Is there a complete gap above band 1 of a hexagonal lattice with plane group p3?

An atom in the infinite continuum has H = −∇² + V with

V = −1.5 [cos x + cos y + cos(x − y)] − [sin(2x − y) − sin(x − 2y) − sin(x + y)] − 0.6 [cos(3x − y) + cos(2x − 3y) + cos(x + 2y)].

The coordinates are the phases bᵢ·r of the cell's reciprocal basis, so ∇² = ∂x² + ∂x∂y + ∂y², with energies in units of ħ²b₁²/2m. Reciprocal vectors G = (h, j) have integer entries, and |G|² = h² + hj + j². Bound Δ = min E₂(k) − max E₁(k), over the whole Brillouin zone of the primitive cell.

Bounds are rounded outwards (lower ones down, upper ones up), and squared distances are rounded up. Percentages and bounds on Δ come from the printed numbers, unless marked “before rounding” or “by slope”.

Term by term V ≥ −(1.5×3 + 1×3 + 0.6×3) = −9.3, and subdividing the cell proves V ≥ v = −6.31. Treated as separate oscillators (uncertified), the wells give Δ ≈ 2.4.

well at (in units of π) | per primitive cell | V | curvatures κ | quanta √(2κ) | lowest level
(0, 0) | 1 | −6.30 | 8.55, 8.55 | 4.14, 4.14 | −2.16
(0.69, 0.55) | 3 | −3.34 | 4.18, 8.74 | 2.89, 4.18 | 0.20

Symmetry and time reversal leave 1/6 of the zone, a triangle with corners Γ = (0, 0), K′ = (2/3, −1/3) and K = (1/3, 1/3), where |k|² ≤ 1/3. Plane waves up to a cutoff give upper bounds. On the rest H(k) ≥ d(G) = (|G| − |k|max)² − 6.31. If every d exceeds −0.8, subtracting Σ V|G⟩⟨G|V/(d + 0.8) over them (Schur) gives a lower matrix, whose levels below −0.8 are lower bounds at every k. Where a coarse search puts the edges, the two matrices give:

G² up to | waves | least d | E₁ at K′ | E₂ at M = (1/2, 0)
3 | 13 | (√4 − 0.577)² − 6.31 ≈ −4.3 | ≤ −2.38, no lower bound | ≤ −0.49, no lower bound
4 | 19 | (√7 − 0.577)² − 6.31 ≈ −2.0 | ≤ −2.69, no lower bound | ≤ −0.78, no lower bound
13 | 55 | (√16 − 0.577)² − 6.31 ≈ 5.4 | [−2.964, −2.942] | [−0.947, −0.929]
27 | 97 | (√28 − 0.577)² − 6.31 ≈ 15.9 | [−2.95213, −2.95168] | [−0.93793, −0.93767]
49 | 187 | (√52 − 0.577)² − 6.31 ≈ 37.7 | [−2.95198, −2.95197] | [−0.93785, −0.93784]

With 187 waves, the symmetry points and corners show that Δ ≤ −0.93 + 2.96 = 2.03:

k | levels for V = 0 | E₁ | E₂
Γ | 0, 1 (×6) | [−2.96, −2.95] | [−0.92, −0.91]
M = (1/2, 0) | 1/4 (×2) | [−2.96, −2.95] | [−0.94, −0.93]
K′ | 1/3 (×3) | [−2.96, −2.95] | [−0.94, −0.93]

In between, use that H(k) − |k|² is affine in k. Cut the domain into six cells and freeze the lowest state of each centre. Its energy is at least E₁ and convex in k, so the corners prove E₁ ≤ −2.92:

corners | top Ritz value there
Γ, (1/3, −1/6), (1/6, 1/6) | −2.92, −2.92, −2.92
(1/6, 1/6), (1/3, −1/6), (1/3, 1/12) | −2.93, −2.92, −2.94
(1/6, 1/6), (1/3, 1/12), K | −2.93, −2.94, −2.92
(1/3, −1/6), (1/2, 0), (1/3, 1/12) | −2.92, −2.93, −2.94
(1/3, −1/6), K′, (1/2, 0) | −2.92, −2.92, −2.92
(1/3, 1/12), (1/2, 0), K | −2.94, −2.93, −2.92

For E₂, cut the domain afresh, and in each cell add to the lower matrix a large multiple of the projector on the centre's lowest state. That has rank one, so the least eigenvalue μ is still at most E₂. For any point c, μ − |k − c|² is concave in k, so its least value at the corners bounds the whole cell. With rounded entries this gives E₂ ≥ −0.99:

corners | μ there | c | squared distance to c | least difference
Γ, (1/3, −1/6), (1/6, 1/6) | −0.94, −0.95, −0.95 | (0.19, 0) | 0.04, 0.03, 0.03 | −0.98
(1/6, 1/6), (1/3, −1/6), (1/3, 1/12) | −0.94, −0.95, −0.95 | (0.29, −0.02) | 0.03, 0.02, 0.02 | −0.97
(1/6, 1/6), (1/3, 1/12), K | −0.95, −0.94, −0.96 | (0.26, 0.26) | 0.03, 0.03, 0.02 | −0.98
(1/3, −1/6), (1/2, 0), (1/3, 1/12) | −0.95, −0.96, −0.94 | (0.43, −0.07) | 0.03, 0.02, 0.02 | −0.98
(1/3, −1/6), K′, (1/2, 0) | −0.95, −0.96, −0.96 | (0.52, −0.17) | 0.04, 0.03, 0.03 | −0.99
(1/3, 1/12), (1/2, 0), K | −0.95, −0.95, −0.96 | (0.41, 0.19) | 0.03, 0.03, 0.02 | −0.98

Conversely, E₁ ≥ −2.951978 at K′ and E₂ ≤ −0.937848 at M = (1/2, 0), so Δ ≤ 2.014130. The slack is the distance to that, as a share of its size. Now bisect the worst cell repeatedly, each half keeping its parent's bound if that is better. Here the corner values and distances aren't rounded. For comparison, the last column uses only that √(E + 6.31) has slope at most 1 in k, with at least as many cells.

cells | max E₁ ≤ | min E₂ ≥ | Δ ≥ | slack | time | Δ ≥, by slope
1 + 1 | −2.84 | −1.12 | 1.72 | 15% | 0.1 s | −0.75
6 + 6 | −2.921 | −0.980 | 1.941 | 3.6% | 0.7 s | 0.57
24 + 24 | −2.944 | −0.947 | 1.997 | 0.85% | 2.7 s | 1.29
100 + 100 | −2.9501 | −0.9385 | 2.0116 | 0.13% | 12 s | 1.65
400 + 400 | −2.95152 | −0.93785 | 2.01367 | 0.023% | 46 s | 1.83
1600 + 400 | −2.951894 | −0.937849 | 2.014045 | 0.0042% | 73 s | 1.92

So 2.014045 ≤ Δ ≤ 2.014130, and the gap is complete. Before rounding, the cutoff's uncertainty in the two levels behind the upper bound makes up 1.1% of this interval. Discarding the cells whose bounds rule them out puts the minimum within 0.012 of M = (1/2, 0), up to symmetry. The oscillator estimate is about 1.2 times the gap.

The same proof at other depths gives:

V scaled by | max E₁ | min E₂ | Δ
0.25 | [−0.23, −0.21] | [0.30, 0.31] | [0.51, 0.54]
0.5 | [−1.01, −1.00] | [0.07, 0.08] | [1.07, 1.09]
0.75 | [−1.94, −1.92] | [−0.39, −0.37] | [1.53, 1.57]
1 | [−2.951978, −2.951894] | [−0.937849, −0.937848] | [2.014045, 2.014130]